Anisotropic Rabi model with a Stark term: fourth level of a sector

A doublet (σz = ±1, σ₊ = σ₋† = |↑⟩⟨↓|) couples to an untruncated oscillator a. In units of a's quantum,
H = a†a + σz + 0.1σz a†a + 0.4(aσ₊ + a†σ₋) + 0.6(a†σ₊ + aσ₋).
Enclose the fourth-lowest eigenvalue E among the states that H connects to |0,↑⟩ (no quanta).

Bounds are rounded outwards (lower ones down, upper ones up). Gaps come from the printed numbers.

aσ₋ annihilates |0,↑⟩, and a†σ₋ and a†σ₊ alternately generate |0,↑⟩, |1,↓⟩, |2,↑⟩, |3,↓⟩, |4,↑⟩, …. In this chain d(n) = ⟨n|H|n⟩ and β(n) = ⟨n−1|H|n⟩², counting sites from 0.
|2j,↑⟩: d(2j) = 2j + 1 + 0.1(2j) = 2.2j + 1, β(2j) = 0.36(2j).
|2j+1,↓⟩: d(2j+1) = (2j+1) − 1 − 0.1(2j+1) = 1.8j − 0.1, β(2j+1) = 0.16(2j+1).
Thus d = 1, −0.1, 3.2, 1.7, 5.4, 3.5, 7.6, 5.3, … and β = 0, 0.16, 0.72, 0.48, 1.44, 0.8, 2.16, 1.12, ….

For any weight q > 0, a link can lower the energy by at most qψ(n)² + (β/q)ψ(n−1)², by a completed square. So H ≥ diag R, with R(n) = d(n) − q(n) − β(n+1)/q(n+1) and q(0) = 0. For the tail, q(2j) = 0.64(2j) and q(2j+1) = 0.25(2j+1) give
R(2j) = 2.2j + 1 − 0.64(2j) − 0.64 = 0.92j + 0.36,
R(2j+1) = 1.8j − 0.1 − 0.25(2j+1) − 0.5625 = 1.3j − 0.9125.
Beyond site 9, R(n) ≥ R(10) = 4.96 ≥ x = 2.765, so there the pivots of H − x, eliminated inwards by p(n) = d(n) − x − β(n+1)/p(n+1), are at least q(n). From q(10) = 6.4, rounding down:
p(9): 4.335 − 3.6/6.4 → 3.772
p(8): 7.035 − 1.44/3.772 → 6.653
p(7): 2.535 − 2.88/6.653 → 2.102
p(6): 4.835 − 1.12/2.102 → 4.302
p(5): 0.735 − 2.16/4.302 → 0.232
p(4): 2.635 − 0.8/0.232 → −0.814
p(3): −1.065 + 1.44/0.814 → 0.704
p(2): 0.435 − 0.48/0.704 → −0.247
p(1): −2.865 + 0.72/0.247 → 0.049
p(0): −1.765 − 0.16/0.049 → −5.031
With three negative pivots, Sylvester's law of inertia allows at most three levels below x, so E ≥ 2.765.

Cutting the chain after site 9 can only raise each level (Ritz). At x = 2.767, rounding up:
p(9): 4.333 → 4.333
p(8): 7.033 − 1.44/4.333 → 6.701
p(7): 2.533 − 2.88/6.701 → 2.104
p(6): 4.833 − 1.12/2.104 → 4.301
p(5): 0.733 − 2.16/4.301 → 0.231
p(4): 2.633 − 0.8/0.231 → −0.83
p(3): −1.067 + 1.44/0.83 → 0.668
p(2): 0.433 − 0.48/0.668 → −0.285
p(1): −2.867 + 0.72/0.285 → −0.34
p(0): −1.767 + 0.16/0.34 → −1.296
Four are negative, so E < 2.767.

Likewise, with more digits and enough sites to converge, for levels 1 to 5:
level | uncoupled | lower | upper
1 | −0.1 | −0.4260 | −0.4259
2 | 1 | 1.0564 | 1.0565
3 | 1.7 | 1.1891 | 1.1892
4 | 3.2 | 2.7661 | 2.7662
5 | 3.5 | 3.5971 | 3.5972
Levels 2 and 3 stay at least 0.132 apart.

Levels 3 to 5 have the mean spacing D ≈ 1.20. Each row is a separate certificate, whose pivots keep more digits than the worked ones.
last site kept | lower (pivots) | upper (chain cut there) | gap/D | time
3 | 1.68 (tail) | 3.65 | 1.6 | 3 ms
4 | 1.68 (tail) | 3.58 | 1.6 | 3 ms
6 | 2.755 | 2.812 | 0.048 | 3 ms
8 | 2.76567 | 2.76662 | 7.9e-4 | 4 ms
10 | 2.7661004 | 2.7661046 | 3.5e-6 | 4 ms
12 | 2.7661026886 | 2.7661026963 | 6.4e-9 | 4 ms
(tail): set by the least R further out.

The uncertified eigenvector's largest weights are 78.1% on |5,↓⟩, 9.1% on |6,↑⟩ and 5.2% on |4,↑⟩, with ⟨a†a⟩ ≈ 4.96 and ⟨σz⟩ ≈ −0.661.